Certified correlations of a spin-½ Heisenberg strip with two sites, two triangles and four squares per cell

Each cell n ∈ ℤ has spins aₙ and bₙ of length ½ (ħ = 1), and

H = Σₙ [aₙ·bₙ + aₙ·aₙ₊₁ + bₙ·bₙ₊₁ + aₙ·bₙ₊₁ + bₙ·aₙ₊₂].

Bound the mean of O = aₙ·aₙ₊₂, averaged over n, in every ground state, and then other correlations.

Bounds, including those on probabilities, are rounded outwards (lower ones down, upper ones up). Widths and probabilities come from the printed bounds.

The spectrum of O runs from −0.75 to 0.25. A matrix-product state of bond dimension χ = 48 has energy at most U = −1.2691 per cell. A ground state of H is a trial state for H + tΣₙO, so if that operator's energy is at least L(t), then t⟨O⟩ ≥ L(t) − U.

For t = 1, that operator is the sum of the translates of

K = 1.4 a₁·b₁ − 0.4 a₂·b₂ + 0.3 a₁·a₂ + 0.7 a₂·a₃ + b₁·b₂ + a₁·b₂ + b₁·a₃ + a₁·a₃.

The sectors of K begin at −1.7303 for total spin ½, −0.988 for 3/2 and 1.5 for 5/2. So ⟨O⟩ ≥ (−1.731 + 1.2691)/1 ≥ −0.462.

Averaged over translations, any state's density matrix on the consecutive sites a₁, b₁, a₂, b₂, a₃, b₃, a₄, b₄, a₅, b₅ (written a₁…b₅) has equal marginals on its first and last eight spins. Minimizing the energy over all such matrices, at round values of t picked with hindsight from the optimization below, gives:

t | L(t) | ⟨O⟩
−1 | −1.446 | ≤ 0.177
−0.5 | −1.363 | ≤ 0.188
−0.2 | −1.3372 | ≤ 0.341
0.5 | −1.280 | ≥ −0.022
1 | −1.290 | ≥ −0.021
2 | −1.566 | ≥ −0.149

With t optimized for each side, and shown rounded, the interval closes as follows. Each row rests on separate certificates, which are not printed. At infinite t, H drops out, which leaves a bound on O alone, such as an end of its spectrum. Widths are fractions of the operator's spectral range.

best cluster tried of each length, by L(0) | L(0) | best t (lower, upper) | ⟨O⟩ | width | time
a₁…a₃ | −1.567 | 1.41, −∞ | −0.384 to 0.25 | 63% | 0.04 s
a₁…b₃ | −1.567 | 1.812, −∞ | −0.345 to 0.25 | 60% | 0.06 s
a₁…a₄ | −1.329 | 0.66, −0.593 | −0.076 to 0.218 | 29% | 0.08 s
a₁…b₄ | −1.322 | 0.66, −0.55 | −0.044 to 0.216 | 26% | 0.1 s
a₁…a₅ | −1.321 | 0.68, −0.676 | 0.003 to 0.167 | 16% | 0.2 s
a₁…b₅ | −1.321 | 0.722, −0.665 | 0.010 to 0.162 | 15% | 0.6 s

Without any U, a₁…b₅ allows −0.501 to 0.25; with U = −0.74999 (χ = 1), −0.404 to 0.25; with U = −0.992 (χ = 2), −0.255 to 0.25; with U = −1.241 (χ = 4), −0.029 to 0.202; with U = −1.255 (χ = 8), −0.010 to 0.183.

The same method bounds other means. The last two columns, from the density matrix that gives L(0) and from the trial state, are uncertified.

operator | spectral range | proved on a₁…b₅ | width | at L(0) | trial state
aₙ·bₙ | 1 | −0.302 to 0.031 | 33% | −0.120 | −0.206
aₙ·aₙ₊₁ | 1 | −0.373 to −0.199 | 17% | −0.311 | −0.330
aₙ·bₙ₊₁ | 1 | −0.297 to 0.090 | 39% | −0.120 | 0.031
bₙ·aₙ₊₂ | 1 | −0.596 to −0.293 | 30% | −0.460 | −0.435
bₙ·aₙ₊₁ | 1 | 0.112 to 0.247 | 14% | 0.202 | 0.230
aₙ·aₙ₊₂ | 1 | 0.010 to 0.162 | 15% | 0.083 | 0.120
aₙ·bₙ₊₂ | 1 | −0.059 to 0.247 | 31% | 0.202 | 0.022
bₙ·aₙ₊₃ | 1 | 0.109 to 0.247 | 14% | 0.202 | 0.181
aₙ·aₙ₊₃ | 1 | −0.106 to 0.151 | 26% | 0.083 | −0.027

These averages over n have consequences. The spins bₙ and aₙ₊₂ are entangled for at least some n, as −0.293 < −0.25, the limit for separable states, and form a singlet with mean probability 54.3 to 84.6%. The signs of ⟨aₙ·bₙ⟩, ⟨aₙ·bₙ₊₁⟩, ⟨aₙ·bₙ₊₂⟩ and ⟨aₙ·aₙ₊₃⟩ stay open.